A one-dimensional atom ABCD with contact forces

The real line holds one particle A of mass 5 and charge −1, one particle B of mass 1 and charge 1, one particle C of mass 5 and charge 1 and a fixed centre D of charge −1. H = Σpᵢ²/2mᵢ + Σgᵢⱼδ(xᵢ − xⱼ) over six pairs (ħ = 1), with the charges' products g(AB) = −1, g(AC) = −1, g(AD) = 1, g(BC) = 1, g(BD) = −1 and g(CD) = −1. Is ABCD stable, and where is the bottom E of its spectrum?

Decimal bounds are rounded outwards (lower ones down, upper ones up). Percentages come from the printed bounds.

A pair of reduced mass μ has the cusp exp(−κ|x|), with κ = −μg: κ(AB) = 1 × 5/6 = 5/6, κ(AC) = 1 × 5/2 = 5/2, κ(AD) = −1 × 5 = −5, κ(BC) = −1 × 5/6 = −5/6, κ(BD) = 1 × 1 = 1 and κ(CD) = 1 × 5 = 5. So AB is bound at −½ × 5/6 × 1 = −5/12, AC is bound at −½ × 5/2 × 1 = −5/4, BD is bound at −½ × 1 × 1 = −1/2 and CD is bound at −½ × 5 × 1 = −5/2.

Share each particle's kinetic energy equally among its attractive pairs (two for A, two for B, two for C), which then have reduced masses μ(AB) = 5/3, μ(AC) = 5, μ(BD) = 2 and μ(CD) = 10. Dropping the AD and BC repulsion leaves E ≥ −Σμg²/2 = −28/3 ≥ −9.3334.

Barta: E is at least the least Hψ/ψ of any positive ψ. The product ψ of the six cusps cancels every δ, and decays in each gap at the rate a = Σκ of the pairs spanning it. With vᵢ = −∂ᵢ ln ψ/mᵢ, the twelve orderings up to reflection have
ordering | a | v | Hψ/ψ = −Σ½mv²
ABCD | −5/3, −7/3, 1 | 1/3, 2/3, −2/3, 0 | −29/18
ABDC | −5/3, −7/3, 20/3 | 1/3, 2/3, 0, 4/3 | −89/18
ACBD | −5/3, 0, 1 | 1/3, −1/3, −1, 0 | −19/18
ACDB | −5/3, 0, 1 | 1/3, −1/3, 0, 1 | −19/18
ADBC | −5/3, 28/3, 20/3 | 1/3, 0, 8/3, 4/3 | −149/18
ADCB | −5/3, 28/3, 1 | 1/3, 0, 5/3, 1 | −139/18
BACD | 1, −7/3, 1 | −1, 2/3, −2/3, 0 | −49/18
BADC | 1, −7/3, 20/3 | −1, 2/3, 0, 4/3 | −109/18
BCAD | 1, 28/3, 1 | −1, −5/3, 5/3, 0 | −259/18
BDAC | 1, 0, 20/3 | −1, 0, −4/3, 4/3 | −169/18
CABD | 20/3, 0, 1 | −4/3, 4/3, −1, 0 | −169/18
CBAD | 20/3, 28/3, 1 | −4/3, −8/3, 5/3, 0 | −269/18
The least value, in CBAD, proves E ≥ −269/18 ≥ −14.9445. The rate between AB and CD is −7/3, so ψ is not normalizable and is no trial state.

The v need not be a gradient. Squaring ∂ᵢ + mᵢvᵢ proves E ≥ −max Σ½mv² whenever the separation speeds of two neighbours, before and after their exchange, add up to at least −2g: 2 for AB, 2 for AC, −2 for AD, −2 for BC, 2 for BD and 2 for CD. The centre D keeps v = 0. The optimum rounds to this, with v reversed and negated in mirror images.
ordering | v | Σ½mv²
ABCD | −0.94, 0.67, −0.87, 0 | 4.3257
ABDC | −0.67, 0.26, 0, 1.13 | 4.3483
ACBD | −1.23, −0.33, −0.79, 0 | 4.36655
ACDB | −0.97, −0.72, 0, 1.21 | 4.3803
ADBC | 0, 0, 2.26, 0.85 | 4.36005
ADCB | 0, 0, 1.28, 0.69 | 4.33405
BACD | −1.31, −0.92, −0.76, 0 | 4.41805
BADC | −0.89, 0.18, 0, 1.24 | 4.32105
BCAD | −0.43, −0.88, 0.96, 0 | 4.33245
BDAC | −1.01, 0, −0.88, 0.87 | 4.3383
CABD | −1.23, −0.13, −0.99, 0 | 4.31455
CBAD | −0.46, −2.01, 0.85, 0 | 4.3553
In BADC, for instance, BA has 1.07 + 0.93 = 2 with ABDC, AD has −0.18 − 0.88 = −1.06 with BDAC and DC has 1.24 + 0.76 = 2 with BACD. Hence E ≥ −4.41805.

For an upper bound, let the rate in a gap depend freely on the two groups that it separates: a = 1.5 for A–BCD, 1 for B–ACD, 5.6 for C–ABD, 5.1 for D–ABC, 0.89 for AB–CD, 4.2 for AC–BD and 7.8 for AD–BC.
ordering | probability | v | Σ½mv² | contacts Σga
ABCD | 0.1369 | −0.3, 0.61, −0.842, 0 | 2.183 | −1.5 + 0.89 − 5.1 = −5.71
ABDC | 0.1247 | −0.3, 0.61, 0, 1.12 | 3.547 | −1.5 − 0.89 − 5.6 = −7.99
ACBD | 0.0290 | −0.3, −0.54, −0.9, 0 | 1.359 | −1.5 + 4.2 − 5.1 = −2.4
ACDB | 0.1480 | −0.3, −0.54, 0, 1 | 1.454 | −1.5 − 4.2 − 1 = −6.7
ADBC | 0.0142 | −0.3, 0, 2.2, 1.12 | 5.781 | 1.5 − 7.8 + 5.6 = −0.7
ADCB | 0.0797 | −0.3, 0, 1.36, 1 | 5.349 | 1.5 − 7.8 + 1 = −5.3
BACD | 0.2054 | −1, 0.022, −0.842, 0 | 2.274 | −1 − 0.89 − 5.1 = −6.99
BADC | 0.1871 | −1, 0.022, 0, 1.12 | 3.637 | −1 + 0.89 − 5.6 = −5.71
BCAD | 0.0234 | −1, −1.36, 0.54, 0 | 5.853 | 1 − 7.8 + 5.1 = −1.7
BDAC | 0.0396 | −1, 0, −0.28, 1.12 | 3.832 | −1 + 4.2 − 5.6 = −2.4
CABD | 0.0078 | −1.12, 0.28, −0.9, 0 | 3.737 | −5.6 − 4.2 − 5.1 = −14.9
CBAD | 0.0042 | −1.12, −2.2, 0.54, 0 | 6.285 | 5.6 − 7.8 + 5.1 = 2.9
The unrounded entries give E ≤ −3.0178, and sums of 3, 8 and 24 such functions give −3.1209, −3.2058 and −3.2601 (1.1 s).

Against E ≤ −3.2601, relative gaps are 186% for shared kinetic energy, 358% for Barta and 33% for the unrounded v, whose bound is −4.3492 (20 ms). Dropping the AD repulsion lowers that to −4.906. Dropping the BC repulsion lowers that to −5.221.

The same bound on the fragments gives thresholds of at least −3.8812 for B + ACD, −35/12 for AB + CD, at least −2.5192 for A + BCD, −7/4 for AC + BD, at least −1.3559 for D + ABC, at least −1.2530 for C + ABD and 0 for AD + BC. The upper bound is not below the value for B + ACD, so stability is left open.